# Squares built from the electrons' equations of motion: the out-of-plane π electrons of acrylonitrile with its C3–N bond stretched to 2.40 Å

Acrylonitrile (C₃H₃N, SMILES C=CC#N, with its heavy atoms numbered from the left), with its C3–N bond stretched from 1.15 to 2.40 Å. Bond lengths in Å: C1–C2 1.33. We keep 4 electrons in 4 atom-centred combinations of RHF/6-31G* orbitals, and freeze the other 24. They are 1 = p(C1), 2 = p(C2), 3 = p(C3), 4 = p(N). Only the Coulomb integrals (pp|qq) are kept, and the mean field of the others is included in h.

H = Σ h_pq E_pq + ½ Σ (pq|rs) (E_pq E_rs − δ_qr E_ps), where E_pq = a†_p↑ a_q↑ + a†_p↓ a_q↓. It is defined by these rounded integrals, in units of 10 millihartree, with h_pq = h_qp and (pq|rs) = (qp|rs) = (rs|pq). Any others are zero.
h11 = −104, h22 = −119, h33 = −113, h44 = −97, h12 = −15, h13 = 1, h14 = 1, h23 = −14, h24 = 1, h34 = −3
(11|11) = 61, (11|22) = 34, (11|33) = 20, (11|44) = 11, (22|22) = 63, (22|33) = 32, (22|44) = 14, (33|33) = 60, (33|44) = 22, (44|44) = 66

Proved bounds are rounded outwards, and the gaps between them come from the printed numbers. Means, estimates and other approximate numbers below are rounded one at a time, so a list of them can miss its exact total in the last digit, and one that shows as zero may just be small. The bounds and gains that are used to compare choices come from unrounded coefficients, so a proof with rounded ones can differ from them. Choices that are combined are tuned again together, so their gains do not simply add.

The aim is to bound the lowest energy E of 4 electrons from below, with one pair of squares for each spin orbital. Write a1 = a_1↑, s1↓ = 2 a†_1↓ a_1↓ − 1, z1 = E_11 − 1, T12 = E_12 + E_21 and |A|² = A†A. In these terms,
H = −300 − 8.5 z1 − 7.5 z2 − 9 z3 − 17 z4 − 15 T12 + T13 + T14 − 14 T23 + T24 − 3 T34 + 30.5 z1² + 31.5 z2² + 30 z3² + 33 z4² + 34 z1 z2 + 20 z1 z3 + 11 z1 z4 + 32 z2 z3 + 14 z2 z4 + 22 z3 z4

## A trial state

For an upper bound use a Gutzwiller state ψ. Start from the determinant with these molecular orbitals, given as unnormalized combinations of orbitals 1 to 4:
two electrons in each of (20, 17, 15, −3) and (−1, 2, 6, 20)
Expand it in occupations of the original orbitals, and multiply each term by g_p for every doubly occupied p, with g = (0.45, 0.95, 0.45, 0.05).
Summing exactly over its determinants gives, after rounding,
⟨z⟩ ≈ (0.00, −0.01, 0.00, 0.02), with the variances (0.26, 0.35, 0.18, 0.04)
⟨T12⟩ ≈ 1.47, ⟨T13⟩ ≈ 0.02, ⟨T14⟩ ≈ −0.42, ⟨T23⟩ ≈ 1.10, ⟨T24⟩ ≈ −0.01, ⟨T34⟩ ≈ 0.53
and E ≤ −326.77.

## The squares

The commutator [a_p, H] is a sum of hops h_pq a_q, plus a_p times the potential of the other electrons. Take an operator of that form, with adjustable coefficients:
B_p = (φ_p + Δ_p s_p↓) a_p + Σ f_pq a_q, with φ_p = v_p + Σ Λ_pq z_q, and both sums over q ≠ p.
If B_p were exactly [a_p, H − μN], and removing an electron from p and adding one to it each cost a sharp energy w, measured from the chemical potential μ, then w a_p + B_p and w a_p† − B_p† would both annihilate the ground state. Scaling w and B_p together only changes the weight of their squares, so our w needn't be that energy. So let G_p be (|w a_p + B_p|² + |w a_p† − B_p†|²)/4w, plus the same with the spins exchanged. Its terms with six fermion operators cancel, and expanding gives
G_p = w/2 + ½ Σ f_pq (1 − Λ_pq/2w) T_pq + Δ_p (2 z_p² − 1) + (1 + Δ_p/w) φ_p z_p + (Σ f_pq² + Δ_p² + φ_p²)/2w ≥ 0.
We allow an f_pq only where h_pq isn't zero. Then f_pq + f_qp ≈ 2 h_pq would pay for a whole hop, though it is usually best to pay for only part. Each Δ_p takes 2 Δ_p z_p² out of the repulsion, and the constant is least when w² ≈ Σ f_pq² + Δ_p² + v_p². Whatever hopping is left over can still be bounded by filling levels, and whatever repulsion is left over can be dropped, so long as it stays positive.

## Using only each orbital's own repulsion

Begin with every Λ = 0. For charges that add up to zero, the repulsion is at least about 11.9 Σ z², so equal Δ could be at most about 6.0. Tuning all the coefficients numerically, and keeping the best of five attempts after rounding, gives
w1 = 7.6, B1 = (0.5 + 5.2 s1↓) a1 − 5.4 a2 − 0.2 a3 + a4
w2 = 29.9, B2 = (0.4 + 6.4 s2↓) a2 − 21.3 a1 − 20 a3 + a4
w3 = 6.9, B3 = (0.6 + 4.7 s3↓) a3 − 0.2 a1 − 4.6 a2 − 2.1 a4
w4 = 11.4, B4 = (−2.2 + 10.7 s4↓) a4 + 1.5 a1 + 0.4 a2 − 3.4 a3

Expanded and rounded, without the terms that round to zero, these give
G1 ≈ 2.4 + 0.8 z1 − 2.7 T12 − 0.1 T13 + 0.5 T14 + 10.4 z1²
G2 ≈ 23.5 + 0.5 z2 − 10.7 T12 − 10 T23 + 0.5 T24 + 12.8 z2²
G3 ≈ 2.2 + z3 − 0.1 T13 − 2.3 T23 − 1.1 T34 + 9.4 z3²
G4 ≈ 0.8 − 4.3 z4 + 0.8 T14 + 0.2 T24 − 1.7 T34 + 21.4 z4²

What the unrounded G leave is
H − Σ G ≈ −329 − 9.3 z1 − 8 z2 − 10 z3 − 12.7 z4 − 1.7 T12 + 1.2 T13 − 0.3 T14 − 1.7 T23 + 0.3 T24 − 0.3 T34 + 20.1 z1² + 18.7 z2² + 20.6 z3² + 11.6 z4² + 34 z1 z2 + 20 z1 z3 + 11 z1 z4 + 32 z2 z3 + 14 z2 z4 + 22 z3 z4
Exact elimination shows that its quadratic part W(z), before rounding, is nonnegative for charges that add up to zero, so we can drop the square W(z − m), with the tuned centre m = (0.17, −0.34, 0.16, 0.01), which has the same sum as z. With the unrounded coefficients, that leaves a constant of at least −286.14 and a matrix of terms in the E_pq whose eigenvalues, rounded down, are −11.98, −11.92, −11.91 and −7.18. Filling the lowest gives E ≥ −286.14 − 2·11.98 − 2·11.92 = −333.94.

The lower bound is at most 7.17 below the upper bound. Evaluating each nonnegative part in ψ shows where that slack lies.

| part | slack |
| --- | --- |
| G1 | 0.84 |
| G2 | 1.32 |
| G3 | 0.88 |
| G4 | 0.31 |
| the dropped square W(z − m) | 3.31 |
| the one-electron part, above its minimum | 0.50 |
| rounding of the total and of the rows above | 0.01 |

## Adding the other orbitals' charges

The Δ are limited by the patterns of charges on which W nearly vanishes, and it is smallest on about (−0.6, 1.0, −0.6, 0.3). These squares make each charge fluctuate, but say nothing about how different charges are correlated, so the bound acts as if they fluctuated together in the cheapest way. A term Λ_pq lets G_p limit the covariance of z_p and z_q, so it should help most where the covariance that the bound assumes is furthest from that in ψ. The table has every pair. The last column is the gain from allowing that pair's two Λ (computed, allowing several squares for each orbital, and not proved).

| pair | covariance that the bound assumes | in ψ | gain |
| --- | --- | --- | --- |
| 1–2 | −0.25 | −0.21 | 1.26 |
| 1–3 | 0.16 | −0.04 | 1.48 |
| 1–4 | −0.07 | −0.01 | 0.67 |
| 2–3 | −0.25 | −0.13 | 0.99 |
| 2–4 | 0.11 | −0.01 | 1.06 |
| 3–4 | −0.07 | −0.02 | 0.86 |

A pair can help with others though not alone, so we start from all those in the table, and leave out each in turn, smallest gain first, if 90% of their combined gain remains. With several squares still allowed, all the pairs in the table would together gain about 1.88, and 1–2 and 1–3 alone give 1.84 of that. Tuning again as before, with just one G for each orbital, gives
w1 = 10.3, B1 = (0.3 + 7.1 s1↓ − 0.4 z2 − 4.9 z3) a1 − 7.6 a2 − 0.1 a3 + 1.1 a4
w2 = 31.9, B2 = (0.7 + 9.2 s2↓ + 5.7 z1) a2 − 20.9 a1 − 20.6 a3 + 0.9 a4
w3 = 6.6, B3 = (0.5 + 4.8 s3↓ − 2.4 z1) a3 − 0.1 a1 − 4.3 a2 − 1.8 a4
w4 = 13.5, B4 = (−2.6 + 12.9 s4↓) a4 + 1.4 a1 + 0.4 a2 − 3.7 a3

Expanded and rounded, without the terms that round to zero, these give
G1 ≈ 3.4 + 0.5 z1 − 0.1 z3 − 3.9 T12 − 0.1 T13 + 0.6 T14 + 14.2 z1² + 1.2 z3² − 0.7 z1 z2 − 8.3 z1 z3 + 0.2 z2 z3
G2 ≈ 21.6 + 0.1 z1 + 0.9 z2 − 9.5 T12 − 10.3 T23 + 0.5 T24 + 0.5 z1² + 18.4 z2² + 7.3 z1 z2
G3 ≈ 1.9 − 0.2 z1 + 0.9 z3 − 0.1 T13 − 2.2 T23 − 0.9 T34 + 0.4 z1² + 9.6 z3² − 4.1 z1 z3
G4 ≈ 0.8 − 5.1 z4 + 0.7 T14 + 0.2 T24 − 1.9 T34 + 25.8 z4²

What the unrounded G leave is
H − Σ G ≈ −327.7 − 9 z1 − 8.4 z2 − 9.7 z3 − 11.9 z4 − 1.6 T12 + 1.1 T13 − 0.3 T14 − 1.6 T23 + 0.4 T24 − 0.3 T34 + 15.4 z1² + 13.1 z2² + 19.2 z3² + 7.2 z4² + 27.3 z1 z2 + 32.4 z1 z3 + 11 z1 z4 + 31.8 z2 z3 + 14 z2 z4 + 22 z3 z4
Exact elimination shows that its quadratic part W(z), before rounding, is nonnegative for charges that add up to zero, so we can drop the square W(z − m), with the tuned centre m = (−0.02, −0.01, −0.09, 0.12), which has the same sum as z. With the unrounded coefficients, that leaves a constant of at least −281.95 and a matrix of terms in the E_pq whose eigenvalues, rounded down, are −12.61, −12.6, −12.59 and −8.08. Filling the lowest gives E ≥ −281.95 − 2·12.61 − 2·12.6 = −332.37.

The lower bound is at most 5.60 below the upper bound. Evaluating each nonnegative part in ψ shows where that slack lies.

| part | slack |
| --- | --- |
| G1 | 1.68 |
| G2 | 1.27 |
| G3 | 1.10 |
| G4 | 0.40 |
| the dropped square W(z − m) | 0.68 |
| the one-electron part, above its minimum | 0.47 |

## Result

So −332.37 ≤ E ≤ −326.77 is proved for this Hamiltonian. The window is 5.60 wide (about 56 millihartree). Diagonalizing in floating point gives E ≈ −327.04, which isn't part of the proof.

# The same method for the π electrons of the pentadienyl radical

The pentadienyl radical (C₅H₇, SMILES C=C[CH]C=C, with its heavy atoms numbered from the left). Bond lengths in Å: C1–C2, C4–C5 1.35. We keep 5 electrons in 5 atom-centred combinations of ROHF/6-31G orbitals of the doublet, and freeze the other 32. They are 1 = p(C1), 2 = p(C2), 3 = p(C3), 4 = p(C4), 5 = p(C5). Only the Coulomb integrals (pp|qq) are kept, and the mean field of the others is included in h. Off-diagonal elements of h that are smaller than 20 millihartree are dropped.

H = Σ h_pq E_pq + ½ Σ (pq|rs) (E_pq E_rs − δ_qr E_ps), where E_pq = a†_p↑ a_q↑ + a†_p↓ a_q↓. It is defined by these rounded integrals, in units of 10 millihartree, with h_pq = h_qp and (pq|rs) = (qp|rs) = (rs|pq). Any others are zero.
h11 = −114, h22 = −135, h33 = −140, h44 = −135, h55 = −114, h12 = −15, h13 = 2, h23 = −14, h34 = −14, h35 = 2, h45 = −15
(11|11) = 59, (11|22) = 33, (11|33) = 20, (11|44) = 14, (11|55) = 11, (22|22) = 63, (22|33) = 32, (22|44) = 20, (22|55) = 14, (33|33) = 61, (33|44) = 32, (33|55) = 20, (44|44) = 63, (44|55) = 33, (55|55) = 59

The aim is to bound the lowest energy E of 5 electrons from below, with one pair of squares for each spin orbital. Write a1 = a_1↑, s1↓ = 2 a†_1↓ a_1↓ − 1, z1 = E_11 − 1, T12 = E_12 + E_21 and |A|² = A†A. In these terms,
H = −409 − 6.5 z1 − 4.5 z2 − 5.5 z3 − 4.5 z4 − 6.5 z5 − 15 T12 + 2 T13 − 14 T23 − 14 T34 + 2 T35 − 15 T45 + 29.5 z1² + 31.5 z2² + 30.5 z3² + 31.5 z4² + 29.5 z5² + 33 z1 z2 + 20 z1 z3 + 14 z1 z4 + 11 z1 z5 + 32 z2 z3 + 20 z2 z4 + 14 z2 z5 + 32 z3 z4 + 20 z3 z5 + 33 z4 z5

## A trial state

For an upper bound use a Gutzwiller state ψ. Start from the determinant with these molecular orbitals, given as unnormalized combinations of orbitals 1 to 5:
two electrons in each of (20, 16, 10, 1, −3) and (−3, 1, 10, 16, 20)
one up electron in (−13, 2, 20, 2, −13)
Expand it in occupations of the original orbitals, and multiply each term by g_p for every doubly occupied p, with g = (0.45, 0.9, 0.6, 0.9, 0.45).
Summing exactly over its determinants gives, after rounding,
⟨z⟩ ≈ (0.03, −0.02, −0.02, −0.02, 0.03), with the variances (0.27, 0.35, 0.26, 0.35, 0.27)
⟨T12⟩ ≈ 1.56, ⟨T13⟩ ≈ −0.02, ⟨T23⟩ ≈ 0.94, ⟨T34⟩ ≈ 0.94, ⟨T35⟩ ≈ −0.02, ⟨T45⟩ ≈ 1.56
and E ≤ −459.22.

## Using only each orbital's own repulsion

Begin with every Λ = 0. For charges that add up to zero, the repulsion is at least about 11.4 Σ z², so equal Δ could be at most about 5.7. Tuning all the coefficients numerically, and keeping the best of five attempts after rounding, gives
w1 = 11.9, B1 = (−0.3 + 8 s1↓) a1 − 8.7 a2 + 0.6 a3
w2 = 17.7, B2 = (0.4 + 4.9 s2↓) a2 − 13 a1 − 10.9 a3
w3 = 11.9, B3 = (−0.2 + 5.8 s3↓) a3 + 0.6 a1 − 7.3 a2 − 7.3 a4 + 0.6 a5
w4 = 17.7, B4 = (0.4 + 4.9 s4↓) a4 − 10.9 a3 − 13 a5
w5 = 11.9, B5 = (−0.3 + 8 s5↓) a5 + 0.6 a3 − 8.7 a4

Expanded and rounded, without the terms that round to zero, these give
G1 ≈ 3.8 − 0.5 z1 − 4.4 T12 + 0.3 T13 + 16 z1²
G2 ≈ 12.8 + 0.5 z2 − 6.5 T12 − 5.5 T23 + 9.8 z2²
G3 ≈ 6.1 − 0.3 z3 + 0.3 T13 − 3.7 T23 − 3.7 T34 + 0.3 T35 + 11.6 z3²
G4 ≈ 12.8 + 0.5 z4 − 5.5 T34 − 6.5 T45 + 9.8 z4²
G5 ≈ 3.8 − 0.5 z5 + 0.3 T35 − 4.4 T45 + 16 z5²

What the unrounded G leave is
H − Σ G ≈ −448.3 − 6 z1 − 5 z2 − 5.2 z3 − 5 z4 − 6 z5 − 4.2 T12 + 1.4 T13 − 4.9 T23 − 4.9 T34 + 1.4 T35 − 4.2 T45 + 13.5 z1² + 21.7 z2² + 18.9 z3² + 21.7 z4² + 13.5 z5² + 33 z1 z2 + 20 z1 z3 + 14 z1 z4 + 11 z1 z5 + 32 z2 z3 + 20 z2 z4 + 14 z2 z5 + 32 z3 z4 + 20 z3 z5 + 33 z4 z5
Exact elimination shows that its quadratic part W(z), before rounding, is nonnegative for charges that add up to zero, so we can drop the square W(z − m), with the tuned centre m = (0.01, −0.02, 0.02, −0.02, 0.01), which has the same sum as z. With the unrounded coefficients, that leaves a constant of at least −420.3 and a matrix of terms in the E_pq whose eigenvalues, rounded down, are −12.63, −9.85, −7.67, −1.49 and 3.63. Filling the lowest gives E ≥ −420.3 − 2·12.63 − 2·9.85 − 7.67 = −472.93.

The lower bound is at most 13.71 below the upper bound.

| part | slack |
| --- | --- |
| G1 | 1.39 |
| G2 | 0.90 |
| G3 | 2.23 |
| G4 | 0.90 |
| G5 | 1.39 |
| the dropped square W(z − m) | 4.54 |
| the one-electron part, above its minimum | 2.35 |
| rounding of the total and of the rows above | 0.01 |

## Adding the other orbitals' charges

The Δ are limited by the patterns of charges on which W nearly vanishes, and it is smallest on about (1.0, −0.8, 0.0, 0.8, −1.0). The table has every pair. The last column is the gain from allowing that pair's two Λ (computed, allowing several squares for each orbital, and not proved).

| pair | covariance that the bound assumes | in ψ | gain |
| --- | --- | --- | --- |
| 1–2 | −0.23 | −0.22 | 0.62 |
| 1–3 | 0.15 | −0.03 | 0.57 |
| 1–4 | −0.11 | −0.01 | 0.14 |
| 1–5 | 0.02 | −0.01 | 0.02 |
| 2–3 | −0.28 | −0.10 | 0.87 |
| 2–4 | 0.26 | −0.02 | 0.42 |
| 2–5 | −0.11 | −0.01 | 0.14 |
| 3–4 | −0.28 | −0.10 | 0.87 |
| 3–5 | 0.15 | −0.03 | 0.57 |
| 4–5 | −0.23 | −0.22 | 0.62 |

A pair can help with others though not alone, so we start from all those in the table, and leave out each in turn, smallest gain first, if 90% of their combined gain remains. With several squares still allowed, all the pairs in the table would together gain about 3.07, and 1–2, 2–3, 3–4 and 4–5 alone give 2.81 of that. Tuning again as before, with just one G for each orbital, gives
w1 = 15.9, B1 = (−0.3 + 11.6 s1↓ + 6.3 z2) a1 − 9.5 a2 + 1.1 a3
w2 = 29.3, B2 = (0.7 + 10.1 s2↓ + 6 z1 − 0.1 z3) a2 − 19.4 a1 − 17.6 a3
w3 = 12.6, B3 = (7.7 s3↓ + 5.1 z2 + 5.1 z4) a3 + 0.9 a1 − 6.1 a2 − 6.1 a4 + 0.9 a5
w4 = 29.3, B4 = (0.7 + 10.1 s4↓ − 0.1 z3 + 6 z5) a4 − 17.6 a3 − 19.4 a5
w5 = 16, B5 = (−0.3 + 11.6 s5↓ + 6.3 z4) a5 + 1.1 a3 − 9.5 a4

Expanded and rounded, without the terms that round to zero, these give
G1 ≈ 3.5 − 0.5 z1 − 0.1 z2 − 3.8 T12 + 0.6 T13 + 23.2 z1² + 1.2 z2² + 10.9 z1 z2
G2 ≈ 18 + 0.1 z1 + 0.9 z2 − 8.7 T12 − 8.8 T23 + 0.6 z1² + 20.2 z2² + 8.1 z1 z2 − 0.1 z2 z3
G3 ≈ 4 + 0.5 T13 − 2.4 T23 − 2.4 T34 + 0.5 T35 + z2² + 15.4 z3² + z4² + 8.2 z2 z3 + 2.1 z2 z4 + 8.2 z3 z4
G4 ≈ 18 + 0.9 z4 + 0.1 z5 − 8.8 T34 − 8.7 T45 + 20.2 z4² + 0.6 z5² − 0.1 z3 z4 + 8.1 z4 z5
G5 ≈ 3.5 − 0.1 z4 − 0.5 z5 + 0.6 T35 − 3.8 T45 + 1.2 z4² + 23.2 z5² + 10.9 z4 z5

What the unrounded G leave is
H − Σ G ≈ −455.9 − 6.1 z1 − 5.3 z2 − 5.5 z3 − 5.3 z4 − 6.1 z5 − 2.5 T12 + T13 − 2.8 T23 − 2.8 T34 + T35 − 2.5 T45 + 5.7 z1² + 9 z2² + 15.1 z3² + 9 z4² + 5.7 z5² + 14 z1 z2 + 20 z1 z3 + 14 z1 z4 + 11 z1 z5 + 23.9 z2 z3 + 17.9 z2 z4 + 14 z2 z5 + 23.9 z3 z4 + 20 z3 z5 + 14.1 z4 z5
Exact elimination shows that its quadratic part W(z), before rounding, is nonnegative for charges that add up to zero, so we can drop the square W(z − m), with the tuned centre m = (0.02, −0.02, 0.01, −0.03, 0.02), which has the same sum as z. With the unrounded coefficients, that leaves a constant of at least −427.13 and a matrix of terms in the E_pq whose eigenvalues, rounded down, are −9.62, −8.32, −7.28, −3.3 and −0.31. Filling the lowest gives E ≥ −427.13 − 2·9.62 − 2·8.32 − 7.28 = −470.29.

The lower bound is at most 11.07 below the upper bound.

| part | slack |
| --- | --- |
| G1 | 1.86 |
| G2 | 1.58 |
| G3 | 2.42 |
| G4 | 1.58 |
| G5 | 1.86 |
| the dropped square W(z − m) | 0.40 |
| the one-electron part, above its minimum | 1.36 |
| rounding of the total and of the rows above | 0.01 |

## Result

So −470.29 ≤ E ≤ −459.22 is proved for this Hamiltonian. The window is 11.07 wide (about 111 millihartree). Diagonalizing in floating point gives E ≈ −460.14, which isn't part of the proof.

# The same method for the out-of-plane π electrons of the molecule C=C=C=C=O

The molecule C₄H₂O (SMILES C=C=C=C=O, with its heavy atoms numbered from the left). Bond lengths in Å: C1–C2 1.30; C3–C4 1.27; C4–O 1.17. We keep 6 electrons in 5 atom-centred combinations of RHF/6-31G orbitals, and freeze the other 28. They are 1 = p(C1), 2 = p(C2), 3 = p(C3), 4 = p(C4), 5 = p(O). Only the Coulomb integrals (pp|qq) are kept, and the mean field of the others is included in h. Off-diagonal elements of h that are smaller than 20 millihartree are dropped.

H = Σ h_pq E_pq + ½ Σ (pq|rs) (E_pq E_rs − δ_qr E_ps), where E_pq = a†_p↑ a_q↑ + a†_p↓ a_q↓. It is defined by these rounded integrals, in units of 10 millihartree, with h_pq = h_qp and (pq|rs) = (qp|rs) = (rs|pq). Any others are zero.
h11 = −135, h22 = −165, h33 = −176, h44 = −186, h55 = −203, h12 = −16, h13 = 4, h23 = −18, h24 = 3, h34 = −18, h35 = 4, h45 = −19
(11|11) = 61, (11|22) = 34, (11|33) = 19, (11|44) = 13, (11|55) = 10, (22|22) = 66, (22|33) = 35, (22|44) = 20, (22|55) = 14, (33|33) = 64, (33|44) = 35, (33|55) = 21, (44|44) = 67, (44|55) = 38, (55|55) = 83

The aim is to bound the lowest energy E of 6 electrons from below, with one pair of squares for each spin orbital. Write a1 = a_1↑, s1↓ = 2 a†_1↓ a_1↓ − 1, z1 = E_11 − 1, T12 = E_12 + E_21 and |A|² = A†A. In these terms,
H = −626 − 28.5 z1 − 29 z2 − 34 z3 − 46.5 z4 − 78.5 z5 − 16 T12 + 4 T13 − 18 T23 + 3 T24 − 18 T34 + 4 T35 − 19 T45 + 30.5 z1² + 33 z2² + 32 z3² + 33.5 z4² + 41.5 z5² + 34 z1 z2 + 19 z1 z3 + 13 z1 z4 + 10 z1 z5 + 35 z2 z3 + 20 z2 z4 + 14 z2 z5 + 35 z3 z4 + 21 z3 z5 + 38 z4 z5

## A trial state

For an upper bound use a Gutzwiller state ψ. Start from the determinant with these molecular orbitals, given as unnormalized combinations of orbitals 1 to 5:
two electrons in each of (4, −2, −7, 14, 50), (−7, 16, 50, 35, −2) and (50, 31, 3, −8, 0)
Expand it in occupations of the original orbitals, and multiply each term by g_p for every doubly occupied p, with g = (0.5, 0.9, 0.75, 0.8, 0.65).
Summing exactly over its determinants gives, after rounding,
⟨z⟩ ≈ (0.14, −0.03, 0.23, −0.05, 0.71), with the variances (0.32, 0.37, 0.39, 0.41, 0.22)
⟨T12⟩ ≈ 1.67, ⟨T13⟩ ≈ −0.31, ⟨T23⟩ ≈ 0.85, ⟨T24⟩ ≈ 0.09, ⟨T34⟩ ≈ 1.50, ⟨T35⟩ ≈ −0.74, ⟨T45⟩ ≈ 1.08
and E ≤ −727.84.

## Using only each orbital's own repulsion

Begin with every Λ = 0. For charges that add up to zero, the repulsion is at least about 10.86 Σ z², so equal Δ could be at most about 5.4. Tuning all the coefficients numerically, and keeping the best of five attempts after rounding, gives
w1 = 15.5, B1 = (−4.2 + 9.5 s1↓) a1 − 11.8 a2 + 2.5 a3
w2 = 16.7, B2 = (−0.9 + 3.4 s2↓) a2 − 12.7 a1 − 10.2 a3 + 1.1 a4
w3 = 33.3, B3 = (−5 + 6.9 s3↓) a3 + 5.3 a1 − 20.3 a2 − 22.9 a4 + 8.9 a5
w4 = 7.1, B4 = (−0.4 + 3.2 s4↓) a4 + 0.4 a2 − 4.9 a3 − 4 a5
w5 = 22.6, B5 = (−22.7 + 13.6 s5↓) a5 + 6.1 a3 − 12.7 a4

Expanded and rounded, without the terms that round to zero, these give
G1 ≈ 6.4 − 6.8 z1 − 5.9 T12 + 1.3 T13 + 19 z1²
G2 ≈ 13.3 − 1.1 z2 − 6.4 T12 − 5.1 T23 + 0.6 T24 + 6.8 z2²
G3 ≈ 26.5 − 6 z3 + 2.7 T13 − 10.2 T23 − 11.5 T34 + 4.5 T35 + 13.8 z3²
G4 ≈ 3.9 − 0.6 z4 + 0.2 T24 − 2.5 T34 − 2 T45 + 6.4 z4²
G5 ≈ 17.6 − 36.4 z5 + 3.1 T35 − 6.4 T45 + 27.2 z5²

What the unrounded G leave is
H − Σ G ≈ −693.7 − 21.7 z1 − 27.9 z2 − 28 z3 − 45.9 z4 − 42.1 z5 − 3.8 T12 + 0.1 T13 − 2.8 T23 + 2.3 T24 − 4.1 T34 − 3.5 T35 − 10.7 T45 + 11.5 z1² + 26.2 z2² + 18.2 z3² + 27.1 z4² + 14.3 z5² + 34 z1 z2 + 19 z1 z3 + 13 z1 z4 + 10 z1 z5 + 35 z2 z3 + 20 z2 z4 + 14 z2 z5 + 35 z3 z4 + 21 z3 z5 + 38 z4 z5
Exact elimination shows that its quadratic part W(z), before rounding, is nonnegative for charges that add up to zero, so we can drop the square W(z − m), with the tuned centre m = (0.18, 0.06, 0.09, 0.06, 0.61), which has the same sum as z. With the unrounded coefficients, that leaves a constant of at least −657.53 and a matrix of terms in the E_pq whose eigenvalues, rounded down, are −27.53, −10.79, −4.95, −4.82 and 0.4. Filling the lowest gives E ≥ −657.53 − 2·27.53 − 2·10.79 − 2·4.95 = −744.07.

The lower bound is at most 16.23 below the upper bound.

| part | slack |
| --- | --- |
| G1 | 1.65 |
| G2 | 0.91 |
| G3 | 1.31 |
| G4 | 0.79 |
| G5 | 2.43 |
| the dropped square W(z − m) | 7.53 |
| the one-electron part, above its minimum | 1.60 |
| rounding of the total and of the rows above | 0.01 |

## Adding the other orbitals' charges

The Δ are limited by the patterns of charges on which W nearly vanishes, and it is smallest on about (1.0, −0.9, 0.3, 0.3, −0.8). The table has every pair. The last column is the gain from allowing that pair's two Λ (computed, allowing several squares for each orbital, and not proved).

| pair | covariance that the bound assumes | in ψ | gain |
| --- | --- | --- | --- |
| 1–2 | −0.24 | −0.26 | 0.35 |
| 1–3 | 0.19 | −0.01 | 0.71 |
| 1–4 | −0.08 | −0.03 | 0.11 |
| 1–5 | −0.06 | −0.02 | 0.26 |
| 2–3 | −0.37 | −0.08 | 2.13 |
| 2–4 | 0.23 | −0.02 | 0.76 |
| 2–5 | −0.02 | −0.01 | 0.01 |
| 3–4 | −0.29 | −0.23 | 0.93 |
| 3–5 | 0.09 | −0.07 | 0.35 |
| 4–5 | −0.14 | −0.13 | 0.15 |

A pair can help with others though not alone, so we start from all those in the table, and leave out each in turn, smallest gain first, if 90% of their combined gain remains. With several squares still allowed, all the pairs in the table would together gain about 4.24, and 1–3, 2–3, 2–4 and 3–4 alone give 4.03 of that. Tuning again as before, with just one G for each orbital, gives
w1 = 7.7, B1 = (−2.1 + 4.9 s1↓ − 1.6 z3) a1 − 5.6 a2 + 1.5 a3
w2 = 33.4, B2 = (−2.6 + 8.8 s2↓ + 4.1 z3 + 1.1 z4) a2 − 24.4 a1 − 19.8 a3 + 2.1 a4
w3 = 38.6, B3 = (−9.1 + 14.1 s3↓ + 11 z1 + 16.6 z2 + 6.9 z4) a3 + 5.8 a1 − 19.1 a2 − 23.5 a4 + 9.9 a5
w4 = 15.4, B4 = (−1.3 + 8 s4↓ + 1.3 z2 + 5.1 z3) a4 + a2 − 8.6 a3 − 8.7 a5
w5 = 16.4, B5 = (−16.5 + 9.9 s5↓) a5 + 4.2 a3 − 9.3 a4

Expanded and rounded, without the terms that round to zero, these give
G1 ≈ 3 − 3.4 z1 + 0.4 z3 − 2.8 T12 + 0.8 T13 + 9.8 z1² + 0.2 z3² − 2.6 z1 z3
G2 ≈ 24 − 3.3 z2 − 0.3 z3 − 0.1 z4 − 12.2 T12 − 9.3 T23 + T24 + 17.6 z2² + 0.3 z3² + 5.2 z2 z3 + 1.4 z2 z4 + 0.1 z3 z4
G3 ≈ 22.4 − 2.6 z1 − 3.9 z2 − 12.4 z3 − 1.6 z4 + 2.5 T13 − 7.5 T23 − 10.7 T34 + 5 T35 + 1.6 z1² + 3.6 z2² + 28.2 z3² + 0.6 z4² + 4.7 z1 z2 + 15 z1 z3 + 2 z1 z4 + 22.7 z2 z3 + 3 z2 z4 + 9.4 z3 z4
G4 ≈ 6.7 − 0.1 z2 − 0.4 z3 − 2 z4 + 0.5 T24 − 3.6 T34 − 4.4 T45 + 0.1 z2² + 0.8 z3² + 16 z4² + 0.4 z2 z3 + 2 z2 z4 + 7.7 z3 z4
G5 ≈ 12.8 − 26.5 z5 + 2.1 T35 − 4.7 T45 + 19.8 z5²

What the unrounded G leave is
H − Σ G ≈ −694.9 − 22.5 z1 − 21.7 z2 − 21.3 z3 − 42.8 z4 − 52 z5 − T12 + 0.7 T13 − 1.2 T23 + 1.5 T24 − 3.7 T34 − 3.1 T35 − 10 T45 + 19.1 z1² + 11.8 z2² + 2.5 z3² + 16.9 z4² + 21.7 z5² + 29.3 z1 z2 + 6.6 z1 z3 + 11 z1 z4 + 10 z1 z5 + 6.7 z2 z3 + 13.7 z2 z4 + 14 z2 z5 + 17.7 z3 z4 + 21 z3 z5 + 38 z4 z5
Exact elimination shows that its quadratic part W(z), before rounding, is nonnegative for charges that add up to zero, so we can drop the square W(z − m), with the tuned centre m = (0.26, 0, −0.04, 0.13, 0.65), which has the same sum as z. With the unrounded coefficients, that leaves a constant of at least −669.41 and a matrix of terms in the E_pq whose eigenvalues, rounded down, are −25.75, −5.63, −4.42, −4.4 and −0.65. Filling the lowest gives E ≥ −669.41 − 2·25.75 − 2·5.63 − 2·4.42 = −741.01.

The lower bound is at most 13.17 below the upper bound.

| part | slack |
| --- | --- |
| G1 | 1.00 |
| G2 | 1.87 |
| G3 | 1.81 |
| G4 | 1.81 |
| G5 | 1.80 |
| the dropped square W(z − m) | 3.96 |
| the one-electron part, above its minimum | 0.92 |

## Result

So −741.01 ≤ E ≤ −727.84 is proved for this Hamiltonian. The window is 13.17 wide (about 132 millihartree). Diagonalizing in floating point gives E ≈ −728.75, which isn't part of the proof.